Free energy of the spin-½ XY ferromagnet in a field on the medial bow-tie lattice with two types of bond at T = 4

The infinite medial bow-tie lattice has sites A to E in each cell (x,y). With a bare letter meaning cell 0, the bonds of type 1 are the translates of A–B, A–C, A–D(0,−1), A–E(0,−1), B–C(−1,0), B–D, C–E and D–E(−1,0); those of type 2 are the translates of B–C and D–E. Each site has Pauli matrices X, Y, Z, and H is the sum of −XᵢXⱼ − YᵢYⱼ over bonds of type 1, −2 XᵢXⱼ − 2 YᵢYⱼ over bonds of type 2 and −3 Zᵢ over sites. Bound f = −T ln tr e^(−H/T) per site.

Bounds are rounded outwards (lower ones down, upper ones up). Gaps and their scale Δ come from the printed numbers, and Δ is rounded up.

Cover the lattice with copies of a tile of N sites. The product of their Gibbs states gives Nf ≤ −T ln tr e^(−H_tile/T) + ⟨cut bonds⟩ (Gibbs–Bogoliubov). For a lower bound, put bonds related by H's symmetries in one class, and divide each coupling in the tile by the share of its class that the tiles keep. H is then the mean of that tiling's symmetric images, and as f is concave in H, Nf is at least the scaled tile's free energy.

The tile 1 = A, 2 = B, 3 = C, 4 = D, 5 = E has these levels, with Sᶻ = ΣZᵢ/2.
Sᶻ = ±1/2: −10.451, −5.596, −2.780, −1.627, 0, 0.101, 1.744, 2.941, 6.686, 8.983
Sᶻ = ±3/2: on ↑↑↑↑↓, ↑↑↑↓↑, ↑↑↓↑↑, ↑↓↑↑↑, ↓↑↑↑↑, [0, −4, −2, 0, 0; −4, 0, 0, −2, 0; −2, 0, 0, −4, −2; 0, −2, −4, 0, −2; 0, 0, −2, −2, 0] gives −6.686, −2.941, 1.627, 2, 6
Sᶻ = ±5/2: 0
These are without the field, which adds −6 Sᶻ.
With them unrounded, the trace is e^(3.92) + e^(15/4) + e^(3.36) + e^(2.99) + e^(2.15) + … ≈ 191.6, and the cut bonds average zero, so f ≤ −4.2043. It lacks a class of bond, and so gives no lower bound.

These are the bounds from the tiles found to keep the most squared coupling, with times that leave out that search.
N | bonds kept | f ≥ | f ≤ | time
5 | 6 of 10 | – | −4.2043 | 0.02 s
10 | 14 of 20 | −4.5742 | −4.2360 | 0.2 s

Now order the sites by y, then x, then letter. Give each a shield, a few earlier sites, and let h be its bonds to earlier sites plus its field. By strong subadditivity, f is at least the mean over sites of ⟨h⟩ − T[S(site and shield) − S(shield)]. Each term alone is at least −T ln λmax(R), where R is e^(−h/T) traced over the site.
A has the earlier neighbours E(0,−1), D(0,−1), and R has eigenvalues 2.589, 2.807, 2.942, 3.160. Its shield then grows by C(−1,0), E(−1,0).
B has the earlier neighbours A, C(−1,0), and R has eigenvalues 2.589, 2.807, 2.942, 3.160. Its shield then grows by E(−1,0), D(1,−1).
C has the earlier neighbours B, A, and R has eigenvalues 2.732, 3.171, 3.522, 3.961. Its shield then grows by E(−1,0), D(1,−1).
D has the earlier neighbours B, E(−1,0), and R has eigenvalues 2.589, 2.807, 2.942, 3.160. Its shield then grows by C, D(1,−1).
E has the earlier neighbours D, C, and R has eigenvalues 2.732, 3.171, 3.522, 3.961. Its shield then grows by D(1,−1), E(1,−1).
So −(4/5) ln(3.160 × 3.160 × 3.961 × 3.160 × 3.961) gives f ≥ −4.97. The Markov entropy decomposition instead minimizes that mean over density matrices that agree wherever their images under H's symmetries overlap, with shields grown to k sites. Its gap to the best tiling's f ≤ −4.2360 is given relative to Δ = 1.61, the most that the best lower bound lets f lie below −T ln 2.
k | unknown averages | f ≥ | gap/Δ | time
2 | 31 | −4.4791 | 15% | 0.3 s
3 | 142 | −4.3935 | 9.8% | 0.3 s
4 | 540 | −4.3803 | 9.0% | 1 s

These are some uncertified averages in the density matrices that attain those bounds, with a dash where none of them holds the sites.
average | k = 2 | k = 3 | k = 4
⟨XX⟩ on A, B | 0.259 | 0.240 | 0.231
⟨XX⟩ on B, C(−1,0) | 0.271 | 0.215 | 0.191
⟨XX⟩ on B, D | 0.283 | 0.212 | 0.206
⟨XX⟩ on B, C | 0.365 | 0.358 | 0.354
⟨Z⟩ on A | 0.517 | 0.526 | 0.530
⟨Z⟩ on B | 0.459 | 0.475 | 0.478
⟨XX⟩ on A, C(−1,0) | 0.427 | 0.182 | 0.075
⟨XX⟩ on E(0,−1), C(−1,0) | – | 0.362 | 0.065
⟨XX⟩ on D(0,−1), C(−1,0) | – | 0.295 | 0.051

For comparison, the high-temperature series −T ln 2 − (77/10)T⁻¹ − (8/5)T⁻² + (2357/60)T⁻³ is no bound. It is set beside the bounds on f here.
T | k = 3 ≥ | tiles ≤ | series
16 | −11.570 | −11.529 | −11.568
8 | −6.469 | −6.387 | −6.456
4 | −4.394 | −4.236 | −4.184
2 | −3.780 | −3.509 | −0.726
1 | −3.690 | −3.293 | 29.290